Three lower bounds compared for a three-term power-law potential in three dimensions

(a) A particle in three dimensions has H = −∇² + V with V = r²/2 + 4r − 4/r (ħ²/2m = 1). E₀ is its lowest energy. Bound E₀ by a solvable potential, by a factorization and by Temple's inequality.
(b) As in (a), with V = r²/2 + 9r − 4/r.

Bounds are rounded outwards (lower ones down, upper ones up), and energy variances are rounded up. Gaps, percentages and ratios of misses come from the rounded numbers as printed.

(a) The ground state has no node, so work among radial states. Here ∇²ψ = ψ″ + 2ψ′/r, with weight r².

The Coulomb potential V₀ = −5/r has levels eₙ = −25/(4(n + 1)²). Since
  r(V − V₀ − 4) = r³/2 + 4r² − 4r + 1 = 4(r − 1/2)² + r³/2 ≥ 0
min–max gives E₀ ≥ −25/4 + 4 = −9/4.

For real W(r), integrating ‖ψ′ + Wψ‖² by parts gives H = A†A + U, with A = d/dr + W and U = V + div W − W², where div W = W′ + 2W/r (it is enough to treat ψ that vanish near r = 0). As A†A ≥ 0, E₀ ≥ inf U, and a number lies under U if the difference can be written with no negative term. With W = br + a, U = (1/2 − b²)r² + (4 − 2ab)r + 3b − a² + (2a − 4)/r, and inf U is largest near a = 2.09 and b = 0.707. For W = 7r/10 + 21/10,
  div W = 21/10 + 21/(5r) and W² = 49r²/100 + 147r/50 + 441/100
  U = r²/100 + 53r/50 − 231/100 + 1/(5r)
  r(U + 111/80) = r³/100 + 53r²/50 − 369r/400 + 1/5 = (r − 1/2)²(r/100 + 3/160) + (841/800)(r − 25/58)² ≥ 0
so E₀ ≥ −111/80 > −1.39.

Let E₁ be the next level in this sector. The Coulomb potential V₀ = −8/r has levels eₙ = −16/(n + 1)². Since
  r(V − V₀ − 8) = r³/2 + 4r² − 8r + 4 = 4(r − 1)² + r³/2 ≥ 0
min–max gives E₁ ≥ −4 + 8 = 4. If E₁ ≥ ρ, then (H − E₀)(H − ρ) ≥ 0, so a state of mean energy η < ρ and variance σ² gives Temple's bounds η − σ²/(ρ − η) ≤ E₀ ≤ η.

For ψ = φ = e^(−9r/4), (H + 81/16)ψ = (r²/2 + 4r + 1/(2r))φ. Averaging over the normalized φ², ⟨rⁿ⁺¹⟩/⟨rⁿ⟩ = 2(n + 3)/9, so ⟨1/r²⟩ = 81/8, ⟨1/r⟩ = 9/4, ⟨r⟩ = 2/3, ⟨r²⟩ = 16/27, ⟨r³⟩ = 160/243 and ⟨r⁴⟩ = 640/729. Then
  (ψ, (H + 81/16)ψ) = ⟨r²/2 + 4r + 1/(2r)⟩ = 8/27 + 8/3 + 9/8 = 883/216
  ‖(H + 81/16)ψ‖² = ⟨r⁴/4 + 4r³ + 16r² + r/2 + 4 + 1/(4r²)⟩ = 160/729 + 640/243 + 256/27 + 1/3 + 4 + 81/32 = 447881/23328
so η = −81/16 + 883/216 = −421/432 and σ² = 447881/23328 − (883/216)² = 1433/576. Thus E₀ ≥ −421/432 − (1433/576)/(4 + 421/432) > −1.48.

So −1.39 ≤ E₀ ≤ −0.97, a gap of 6.6% of the kinetic energy (6.36). Numerically (uncertified) E₀ ≈ −1.200. On the same scale the lower bounds −2.25, −1.39 and −1.48 miss it by 17%, 3.0% and 4.4%, and the upper by 3.6%. Here the factorization comes 0.28/0.19 ≈ 1.5 times closer than Temple's inequality.

(b) The Coulomb potential V₀ = −5/r has levels eₙ = −25/(4(n + 1)²). Since
  r(V − V₀ − 6) = r³/2 + 9r² − 6r + 1 = 9(r − 1/3)² + r³/2 ≥ 0
min–max gives E₀ ≥ −25/4 + 6 = −1/4.

With W = br + a, U = (1/2 − b²)r² + (9 − 2ab)r + 3b − a² + (2a − 4)/r, and inf U is largest near a = 2.40 and b = 0.708. For W = 2r/3 + 7/3,
  div W = 2 + 14/(3r) and W² = 4r²/9 + 28r/9 + 49/9
  U = r²/18 + 53r/9 − 31/9 + 2/(3r)
  r(U − 1/2) = r³/18 + 53r²/9 − 71r/18 + 2/3 = (r − 1/3)²(r/18 + 160/27) + 2/243 ≥ 0
so E₀ ≥ 1/2 = 0.5.

The Coulomb potential V₀ = −10/r has levels eₙ = −25/(n + 1)². Since
  r(V − V₀ − 15) = r³/2 + 9r² − 15r + 6 = (r − 2/3)²(r/2 + 23/48) + (147/16)(r − 50/63)² ≥ 0
min–max gives E₁ ≥ −25/4 + 15 = 35/4.

For ψ = φ = e^(−5r/2), (H + 25/4)ψ = (r²/2 + 9r + 1/r)φ. Averaging over the normalized φ², ⟨rⁿ⁺¹⟩/⟨rⁿ⟩ = (n + 3)/5, so ⟨1/r²⟩ = 25/2, ⟨1/r⟩ = 5/2, ⟨r⟩ = 3/5, ⟨r²⟩ = 12/25, ⟨r³⟩ = 12/25 and ⟨r⁴⟩ = 72/125. Then
  (ψ, (H + 25/4)ψ) = ⟨r²/2 + 9r + 1/r⟩ = 6/25 + 27/5 + 5/2 = 407/50
  ‖(H + 25/4)ψ‖² = ⟨r⁴/4 + 9r³ + 81r² + r + 18 + 1/r²⟩ = 18/125 + 108/25 + 972/25 + 3/5 + 18 + 25/2 = 18611/250
so η = −25/4 + 407/50 = 189/100 and σ² = 18611/250 − (407/50)² < 8.19. Thus E₀ ≥ 189/100 − 8.19/(35/4 − 189/100) = 3411/4900 > 0.69.

So 0.69 ≤ E₀ ≤ 1.89, a gap of 15% of the kinetic energy (8.02). Numerically (uncertified) E₀ ≈ 1.452. On the same scale the lower bounds −0.25, 0.50 and 0.69 miss it by 21%, 12% and 9.5%, and the upper by 5.5%. Here Temple's inequality comes 0.952/0.762 ≈ 1.2 times closer than the factorization.